Barta's bound for the XY model on a 12-site fragment of the face-centred cubic lattice

For 12 spins 1/2, H = Σ (−SᵢˣSⱼˣ − SᵢʸSⱼʸ) over 23 bonds: the path 4–5–…–9, 1–2, 1–6, 1–7, 2–3, 2–7, 2–8, 2–9, 3–8, 3–9, 4–10, 4–11, 5–10, 5–11, 6–11, 6–12, 7–12, 10–11, 11–12. Bound the lowest energy E with total Sᶻ = 0, and the step from E to the lowest energy with Sᶻ = 1.

Bounds are rounded outwards (lower ones down, upper ones up) unless marked “about”, and the stars' minima are rounded down. Errors and the step's range come from the printed bounds.

Every exchange element is −1/2, though the graph has odd loops, so E ≥ min Hψ/ψ for any ψ > 0 on the 924 configurations with 6 spins down. If a counts antiparallel bonds, ψ = 1 has Hψ/ψ = −0.5a. As a is at most 17 and averages 23×2×6×6/(12×11) = 138/11, −8.5 ≤ E ≤ −6.272.

Take ψ = tᵃ with t = 1.11. Exchanging an antiparallel bond's spins adds −½t^(the change in a) to the diagonal energy. The worst configuration at each a:
a | configurations | down spins of the worst | Hψ/ψ
17 | 2 | {1,3,5,7,9,11} | −½(4t⁻¹ + 8t⁻² + 2t⁻³ + 3t⁻⁴) ≥ −6.768
16 | 26 | {2,3,4,6,7,11} | −½(4 + 6t⁻¹ + 6t⁻²) ≥ −7.138
15 | 106 | {1,3,4,6,8,11} | −½(9 + 6t⁻¹) ≥ −7.203
14 | 186 | {3…8} | −½(4t + 10) ≥ −7.220
13 | 226 | {1,3,5,6,9,11} | −½(t⁴ + 2t² + 4t + 6) ≥ −7.212
12 | 156 | {1,2,4,5,7,8} | −½(t⁴ + 5t² + 3t + 1 + 2t⁻¹) ≥ −6.906
11 | 98 | {1,2,4,7,8,10} | −½(3t⁴ + 4t² + 4t) ≥ −6.962
10 | 34 | {1,2,5,6,7,8} | −½(2t⁴ + 3t² + 5t) ≥ −6.142
9 | 42 | {1,2,3,4,7,8} | −½(3t⁴ + 2t² + 2t + 2) ≥ −5.620
8 | 18 | {3,4,5,8,9,10} | −½(2t⁵ + 4t² + 2t) ≥ −5.260
7 | 26 | {2,3,4,8,9,10} | −½(t⁵ + 2t⁴ + 2t² + 2t) ≥ −4.703
5 | 2 | {1,4,5,6,10,11} | −½(3t⁴ + 2t²) ≥ −3.510
3 | 2 | {1,2,3,7,8,9} | −½(3t⁴) ≥ −2.278
So E ≥ −7.220. Raising t worsens the row a = 14, and lowering it a = 15. Numerically, those values of a hold 31% and 26% of the true state's weight.

For comparison, a star of d bonds with Sᶻ = m has its lowest level at −Δ/4 − ½√((d+1)²/4 + (Δ² − 1)m²) if |m| ≤ (d − 1)/2, where Δ = 0 is the zz coupling. Its polarized states, at Δd/4, lie higher. H is half the sum of the stars of 3, 4 and 5 bonds around every site, with the minima −4/4, −½√(2.5² − 1×0.5²) and −6/4, so E ≥ ½(−6×1 − 2×1.225 − 4×1.5) = −7.225.

The eigenvector certifies −6.72703 ≤ E ≤ −6.72702. Barta's and Rayleigh's bounds, each optimized, with parameters counted after symmetry and errors relative to that upper end:
  tᵃ (1 parameter): −7.213 (7.2%) and −6.611 (1.7%)
  a factor per bond (10 parameters): −6.997 (4.0%) and −6.692 (0.52%)
  + pairs at distance 2 (18 parameters): −6.824 (1.4%) and −6.72630 (0.011%)
  + all pairs (21 parameters): −6.808 (1.2%) and −6.72634 (0.010%)
Rayleigh's best t is about 1.199, and at its unrounded value Barta's bound is about −8.4.

With 5 spins down, such functions give [−6.579, −6.52808]. So by them alone the step lies between −6.579 + 6.72634 = 0.14734 and −6.52808 + 6.808 = 0.27992. That sector's eigenvector certifies [−6.52878, −6.52877], and the two eigenvectors narrow the difference to [0.19824, 0.19826].